Solvable potentials from below for a quadratic-plus-sextic potential in three dimensions

(a) A particle in three dimensions has H = −∇² + V with V = 4r⁶ + r²/4 (ħ²/2m = 1). E₀ < E₁ < … are its levels among radial states. Bound the first levels from below, each by its own solvable potential, and enclose the spacing E₁ − E₀.
(b) E₀ < E₁ < … are its levels with angular momentum ℓ = 2. The rest is as in (a).
(c) E₀ < E₁ < … are its levels with angular momentum ℓ = 3. The rest is as in (a).

Bounds are rounded outwards (lower ones down, upper ones up). Percentages and bounds on E₁ − E₀ come from the rounded numbers as printed.

(a) Here ∇²ψ = ψ″ + 2ψ′/r, with weight r².

By the min–max principle, V ≥ V₀ + C everywhere puts each level at least C above the matching level of V₀. The best V₀ can differ for each n.

Level n = 0. The harmonic potential V₀ = 4r² has levels eₙ = 2(4n + 3). Since
  V − V₀ + 7/5 = 4r⁶ − 15r²/4 + 7/5 = (r² − 11/20)²(4r² + 16/5) + (6/5)(r² − 3/5)² ≥ 0
min–max gives E₀ ≥ 6 − 7/5 = 23/5.

Level n = 1. The harmonic potential V₀ = 9r² has levels eₙ = 3(4n + 3). Since
  V − V₀ + 5 = 4r⁶ − 35r²/4 + 5 = (r² − 5/6)²(4r² + 115/24) + (15/8)(r² − 17/18)² ≥ 0
min–max gives E₁ ≥ 21 − 5 = 16.

Level n = 2. The harmonic potential V₀ = 16r² has levels eₙ = 4(4n + 3). Since
  V − V₀ + 97/8 = 4r⁶ − 63r²/4 + 97/8 = (r² − 5/4)²(4r² + 1) + 9(r² − 13/12)² ≥ 0
min–max gives E₂ ≥ 44 − 97/8 = 255/8.

Upper bounds. The eigenvalues of H on any two-dimensional subspace, its Ritz values, lie above E₀ and E₁ in turn. Take φ = e^(−2r²) and the orthogonal χ = (r² − 3/8)φ. Matrix elements are taken as (g, Hh) = ∫(g′h′ + Vgh). Averaging over the normalized φ², ⟨rⁿ⁺²⟩/⟨rⁿ⟩ = (n + 3)/8, so ⟨r²⟩ = 3/8, ⟨r⁴⟩ = 15/64, ⟨r⁶⟩ = 105/512, ⟨r⁸⟩ = 945/4096 and ⟨r¹⁰⟩ = 10395/32768. Then
  (φ, Hφ) = ⟨4r⁶ + 65r²/4⟩ = 105/128 + 195/32 = 885/128
  (φ, Hχ) = ⟨4r⁸ − 3r⁶/2 + 65r⁴/4 − 451r²/32⟩ = 945/1024 − 315/1024 + 975/256 − 1353/256 = −441/512
  (χ, Hχ) = ⟨4r¹⁰ − 3r⁸ + 269r⁶/16 − 451r⁴/16 + 3145r²/256⟩ = 10395/8192 − 2835/4096 + 28245/8192 − 6765/1024 + 9435/2048 = 8295/4096
  ‖χ‖² = ⟨r⁴ − 3r²/4 + 9/64⟩ = 15/64 − 9/32 + 9/64 = 3/32
The Ritz values solve (E − 885/128)(E − 2765/128) = 64827/8192, so E₀ ≤ 1825/128 − √((235/32)² + 64827/8192) < 6.4 and E₁ ≤ 1825/128 + √((235/32)² + 64827/8192) < 22.2.

So 4.6 ≤ E₀ ≤ 6.4 and 16.0 ≤ E₁ ≤ 22.2, which gives 9.6 ≤ E₁ − E₀ ≤ 17.6. Numerically (not certified) the levels are 6.26, 21.31 and 41.67, so the lower bounds 4.6, 16.0 and 31.8 miss by 11%, 35% and 66% of the first spacing.

(b) Writing ψ = r²Yf(r), with Y a spherical harmonic, makes f a radial function in 7 dimensions, with ∇²f = f″ + 6f′/r and weight r⁶.

Level n = 0. The harmonic potential V₀ = 49r²/4 has levels eₙ = (7/2)(4n + 7). Since
  V − V₀ + 8 = 4r⁶ − 12r² + 8 = (r² − 1)²(4r² + 8) ≥ 0
min–max gives E₀ ≥ 49/2 − 8 = 33/2.

Level n = 1. The harmonic potential V₀ = 16r² has levels eₙ = 4(4n + 7). Since
  V − V₀ + 97/8 = 4r⁶ − 63r²/4 + 97/8 = (r² − 5/4)²(4r² + 1) + 9(r² − 13/12)² ≥ 0
min–max gives E₁ ≥ 44 − 97/8 = 255/8.

Level n = 2. The harmonic potential V₀ = 25r² has levels eₙ = 5(4n + 7). Since
  V − V₀ + 95/4 = 4r⁶ − 99r²/4 + 95/4 = 4r²(r² − 3/2)² + 12(r² − 45/32)² + 5/256 ≥ 0
min–max gives E₂ ≥ 75 − 95/4 = 205/4.

Upper bounds. Take φ = r e^(−3r²) and the orthogonal χ = (r² − 3/4)φ. Averaging over the normalized φ², ⟨rⁿ⁺²⟩/⟨rⁿ⟩ = (n + 9)/12, so ⟨1/r²⟩ = 12/7, ⟨r²⟩ = 3/4, ⟨r⁴⟩ = 11/16, ⟨r⁶⟩ = 143/192, ⟨r⁸⟩ = 715/768 and ⟨r¹⁰⟩ = 12155/9216. Then
  (φ, Hφ) = ⟨4r⁶ + 145r²/4 − 12 + 1/r²⟩ = 143/48 + 435/16 − 12 + 12/7 = 835/42
  (φ, Hχ) = ⟨4r⁸ − 3r⁶ + 145r⁴/4 − 819r²/16 + 12 − 3/(4r²)⟩ = 715/192 − 143/64 + 1595/64 − 2457/64 + 12 − 9/7 = −425/336
  (χ, Hχ) = ⟨4r¹⁰ − 6r⁸ + 77r⁶/2 − 723r⁴/8 + 4185r²/64 − 45/4 + 9/(16r²)⟩ = 12155/2304 − 715/128 + 11011/384 − 7953/128 + 12555/256 − 45/4 + 27/28 = 10057/2016
  ‖χ‖² = ⟨r⁴ − 3r²/2 + 9/16⟩ = 11/16 − 9/8 + 9/16 = 1/8
The Ritz values solve (E − 835/42)(E − 10057/252) = 180625/14112, so E₀ ≤ 15067/504 − √((721/72)² + 180625/14112) < 19.3 and E₁ ≤ 15067/504 + √((721/72)² + 180625/14112) < 40.6.

So 16.5 ≤ E₀ ≤ 19.3 and 31.8 ≤ E₁ ≤ 40.6, which gives 12.5 ≤ E₁ − E₀ ≤ 24.1. Numerically (not certified) the levels are 19.11, 39.96 and 64.71, so the lower bounds 16.5, 31.8 and 51.2 miss by 13%, 39% and 65% of the first spacing.

(c) Writing ψ = r³Yf(r), with Y a spherical harmonic, makes f a radial function in 9 dimensions, with ∇²f = f″ + 8f′/r and weight r⁸.

Level n = 0. The harmonic potential V₀ = 16r² has levels eₙ = 4(4n + 9). Since
  V − V₀ + 97/8 = 4r⁶ − 63r²/4 + 97/8 = (r² − 5/4)²(4r² + 1) + 9(r² − 13/12)² ≥ 0
min–max gives E₀ ≥ 36 − 97/8 = 191/8.

Level n = 1. The harmonic potential V₀ = 25r² has levels eₙ = 5(4n + 9). Since
  V − V₀ + 95/4 = 4r⁶ − 99r²/4 + 95/4 = 4r²(r² − 3/2)² + 12(r² − 45/32)² + 5/256 ≥ 0
min–max gives E₁ ≥ 65 − 95/4 = 165/4.

Level n = 2. With the same comparison to V₀ = 25r², min–max gives E₂ ≥ 85 − 95/4 = 245/4.

Upper bounds. Take φ = r e^(−3r²) and the orthogonal χ = (r² − 11/12)φ. Averaging over the normalized φ², ⟨rⁿ⁺²⟩/⟨rⁿ⟩ = (n + 11)/12, so ⟨1/r²⟩ = 4/3, ⟨r²⟩ = 11/12, ⟨r⁴⟩ = 143/144, ⟨r⁶⟩ = 715/576, ⟨r⁸⟩ = 12155/6912 and ⟨r¹⁰⟩ = 230945/82944. Then
  (φ, Hφ) = ⟨4r⁶ + 145r²/4 − 12 + 1/r²⟩ = 715/144 + 1595/48 − 12 + 4/3 = 991/36
  (φ, Hχ) = ⟨4r⁸ − 11r⁶/3 + 145r⁴/4 − 2747r²/48 + 14 − 11/(12r²)⟩ = 12155/1728 − 7865/1728 + 20735/576 − 30217/576 + 14 − 11/9 = −173/144
  (χ, Hχ) = ⟨4r¹⁰ − 22r⁸/3 + 713r⁶/18 − 2459r⁴/24 + 48073r²/576 − 187/12 + 121/(144r²)⟩ = 230945/20736 − 133705/10368 + 509795/10368 − 351637/3456 + 528803/6912 − 187/12 + 121/108 = 2497/324
  ‖χ‖² = ⟨r⁴ − 11r²/6 + 121/144⟩ = 143/144 − 121/72 + 121/144 = 11/72
The Ritz values solve (E − 991/36)(E − 454/9) = 29929/3168, so E₀ ≤ 2807/72 − √((275/24)² + 29929/3168) < 27.2 and E₁ ≤ 2807/72 + √((275/24)² + 29929/3168) < 50.9.

So 23.8 ≤ E₀ ≤ 27.2 and 41.2 ≤ E₁ ≤ 50.9, which gives 14.0 ≤ E₁ − E₀ ≤ 27.1. Numerically (not certified) the levels are 26.99, 50.27 and 77.02, so the lower bounds 23.8, 41.2 and 61.2 miss by 14%, 39% and 68% of the first spacing.